Temple and Schur bounds for Ni₄Cr as a bow tie

Site 1 is Cr³⁺ (s = 3/2); sites 2, 3, 4, 5 are Ni²⁺ (s = 1). H = Σ J Sᵢ·Sⱼ over 6 bonds (model values, cm⁻¹):
J = 10 on 2–3, 4–5
J = 9 on 1–3
J = 8 on 1–2, 1–4, 1–5
Bound E(S), the lowest energy of total spin S, and find the ground state's spin.

Bounds are rounded outwards (lower ones down, upper ones up), and the squared elements w and the terms of Schur's sum are rounded up. Errors and differences come from the printed numbers.

With S(…) summing spins, H is H₀ = 10 S₂·S₃ + 10 S₄·S₅ + 8 S₁·S(2,3,4,5) plus V = S₁·S₃. If S(2,3), S(4,5) and S(2,3,4,5) have spins a, b and c, H₀ has Kambe's levels ε = 5 a(a+1) + 5 b(b+1) − 4 c(c+1) + 4 S(S+1) − 55. Also S₁·S₃ ≥ −1×(3/2 + 1) = −2.5.

By Weyl, a sector's nth level is at least its nth ε − 2.5; ρ is this bound for n = 2. Its first Kambe state has ⟨H⟩ = η ≥ E, where each bond of V adds J × projection factors × the dot product of the groups it joins. V's squared elements w to other states follow from 6j symbols, and only nonzero ones are listed. Temple gives E ≥ η − Σw/(ρ − η) if η < ρ. The Schur complement gives E ≥ L if L < ρ and Σ w/(ε − 2.5 − L) ≤ η − L.

S = 1/2, 12 multiplets: (a, b, c) = (1, 1, 2) at ε = −56, (0, 1, 1) at −50, (1, 0, 1) at −50, (0, 2, 2) at −46, …
  η = −56 + 1×(1/4)×(−9/2) = −57.125, and ρ = −52.5.
  To (0, 1, 1) at −50: w < 0.4167
  To (1, 1, 1) at −40: w = 5/64 < 0.07813
  To (2, 1, 2) at −36: w = 27/64 < 0.4219
  To (2, 1, 1) at −20: w < 0.005209
  Temple: E ≥ −57.125 − 0.921939/4.625 ≥ −57.3244.
  Schur: L = −57.2409 works, as 0.4167/4.7409 + 0.07813/14.7409 + 0.4219/18.7409 + 0.005209/34.7409 ≤ 0.0879 + 0.00531 + 0.02252 + 0.00015 = 0.11588 ≤ 0.1159.

S = 3/2, 18 multiplets: (a, b, c) = (1, 2, 3) at ε = −48, (2, 1, 3) at −48, (1, 1, 2) at −44, (0, 0, 0) at −40, …
  η = −48 + 1×(1/6)×(−6) = −49. The lowest ε is degenerate, so Weyl's E ≥ −50.5 stands.

Diagonalization certifies −57.205985 ≤ E(1/2) ≤ −57.205984. Errors from that upper end, relative to η − E ≈ −57.125 + 57.205984 = 0.080984, with Schur and Ritz keeping the lowest Kambe states exactly:
  Weyl: ≥ −58.5 (1598%)
  Temple: ≥ −57.3244 (146%)
  1 state: ≥ −57.2409 (43%), ≤ −57.125 (100%)
  3 to 5 states: ≥ −57.2071 (1.4%), ≤ −57.1830 (28%)
  10 states: ≥ −57.205985 (<0.01%), ≤ −57.205984 (<0.01%)
Second-order perturbation theory, −57.125 − 0.4167/6 − 0.07813/16 − 0.4219/20 − 0.005209/36 ≈ −57.2206, is too low by 18% of η − E.

For other spins Weyl gives E(5/2) ≥ −42.5 from (2, 2, 4), E(7/2) ≥ −14.5 from (2, 2, 4), E(9/2) ≥ 21.5 from (2, 2, 4), and no less for the rest. So S = 1/2 is lowest, by between −50.5 + 57.205984 = 6.705984 and −49 + 57.205985 = 8.205985 cm⁻¹.